Heat-bath dynamics of the paths of a 3-state Markov chain

A doubly infinite sequence of the letters a, b, c is a stationary Markov chain, whose transition matrix is [[2,2,0], [2,1,1], [2,1,1]]/4. At rate 1 each site is redrawn given all the others. Bound the generator's gap Δ in equilibrium.

All bounds are rounded outwards (lower ones down, upper ones up). The percentage width comes from the printed bounds, as does the percentage after “at least”, which is rounded down.

Minus the generator is H = Σhᵢ, with projectors hᵢ = 1 − (conditional average over site i). In each context, with a dot for that site, the odds of a:b:c are
1:1:0 in a·a
2:1:0 in a·b
2:1:1 in b·a c·a
4:1:1 in b·b c·b
0:1:1 in b·c c·c
Elsewhere its value is forced.
The moves connect all fillings of 2 or more sites, so only constants are invariant.

Path coupling gives Δ ≥ κ if a one-site difference between two copies always heals faster, by κ, than it spreads. The same update rule extends to forbidden configurations, so the copies may pass through those. The difference heals at rate 1, and spreads at the total variation by which it shifts a neighbour's law. When the site beyond is a, b, c, that is:
difference | left | right | worst total
a/b | 1/6, 1/6, 1/6 | 1/4, 1/6, 1/2 | 2/3
a/c | 1/2, 1/2, 1/2 | 1/4, 1/6, 1/2 | 1
b/c | 2/3, 2/3, 2/3 | 0, 0, 0 | 2/3
So κ = 1 − 1 = 0, which fails.

H² is H plus anticommutators, and only nearby ones can be negative. They obey {hᵢ,hⱼ} ≥ −c(hᵢ + hⱼ), with c the largest canonical correlation below 1 between the two sites, given the rest. The leading cases, one for each nonzero value:
context | joint weights | c²
a··a | [[2,2,0], [2,1,1], [0,0,0]] | 1/6
a··b | [[4,2,0], [4,1,1], [0,0,0]] | 1/9
a··c | [[0,2,0], [0,1,1], [0,0,0]] | 2²/(2·2·3·1) = 1/3
So c ≤ 0.578: H² ≥ (1 − 2c)H has coefficient −0.156 and fails.

The transfer matrix on a, b, c is [[2,2,0], [2,1,1], [2,1,1]]/4. From x²(x − 1) = 0 its top eigenvalue is 1, with left vector (4, 3, 1) and right (1, 1, 1). So P(aa) = 1/4, P(ab) = 1/4, P(ba) = 3/16, P(bb) = 3/32, P(bc) = 3/32, P(ca) = 1/16, P(cb) = 1/32, P(cc) = 1/32.

Upper bounds. A test function Σₓe^(ikx)uₓ gives Δ ≤ f/S, its Dirichlet form over its variance, per site. Below, [w] is 1 where the string w occurs and 0 elsewhere. For u = [b] at k = π, f sums probability × rate × |change|² over one direction of each move that contributes: (b→a)a 3/16 × 1/2 × 1; (b→a)b 3/32 × 2/3 × 1; (c→b)a 1/16 × 1/4 × 1; (c→b)b 1/32 × 1/6 × 1; (c→b)c 1/32 × 1/2 × 1. S is the Fourier sum of the covariances at all distances. The best few distinct bounds from each length of string, with k the best multiple of π/2 or π/3 for each u:
u | mean | covariance at distance 0, 1, … | k | S | f | Δ ≤
[b] | 3/8 | 15/64, −3/64, 0 | π | 21/64 | 37/192 | 37/63
[c] | 1/8 | 7/64, 1/64, 0 | 0 | 9/64 | 17/192 | 17/27
[a] − [b] | 1/8 | 55/64, −7/64, 0 | π | 69/64 | 137/192 | 137/207
[a] − [c] | 3/8 | 31/64, 5/64, 0 | 0 | 41/64 | 77/192 | 77/123
[ab] | 1/4 | 3/16, −1/16, 0 | π | 5/16 | 13/48 | 13/15
[bc] | 3/32 | 87/1024, −9/1024, −3/1024 | π/3 | 81/1024 | 9/128 | 8/9
[aba] | 1/8 | 7/64, −1/64, 1/64 | π | 11/64 | 17/96 | 34/33
[abc] | 1/16 | 15/256, −1/256, −1/256 | 2π/3 | 17/256 | 13/192 | 52/51
Optimizing u on 2, 3, 4, 5, 6 sites (5, 13, 34, 89, 233 parameters, 0.3 s) gives Δ ≤ 0.5776, 0.57001, 0.569898, 0.569897, 0.569897.

Lower bounds. Let εₘ be the least nonzero level of m consecutive terms with the worst fixed boundary. Terms more than 1 apart commute, so their products are ≥ 0, and ‖h‖ ≤ 1. Squaring the block and adding its translates, as Knabe did, then gives Δ ≥ (mεₘ − 1)/(m − 1). Gosset and Mozgunov's weights j(m + 1 − j) on the terms give (28/27)(ε₆ − 3/28) at m = 6. A semidefinite program also finds a γ for which H² − γH splits into positive m-term pieces and positive distant products, so Δ ≥ γ.
m | largest matrix | εₘ ≥ | that boundary | Knabe | Gosset–Mozgunov | unknowns in the program | γ | seconds
2 | 8 | 0.4226 | a…c | none | none | 16 | 0.500 | 0.04
3 | 21 | 0.4226 | a…c | 0.1339 | 0.170 | 155 | 0.56901 | 0.07
4 | 55 | 0.4226 | a…c | 0.230 | 0.265 | 1180 | 0.569890 | 0.7
5 | 144 | 0.4226 | a…c | 0.278 | 0.305 | – | not run | 0.05
6 | 377 | 0.4226 | a…c | 0.307 | 0.327 | – | not run | 0.4

So 0.569890 ≤ Δ ≤ 0.569897, a width of 0.0012% of the upper bound. The level ε₆ ≤ 0.4227, with ≈0, ≈0, ≈0, ≈0, 50, 50% of its energy on successive terms (averaged over its degenerate states), lies at least 25% below Δ: the ends put it inside the bulk gap.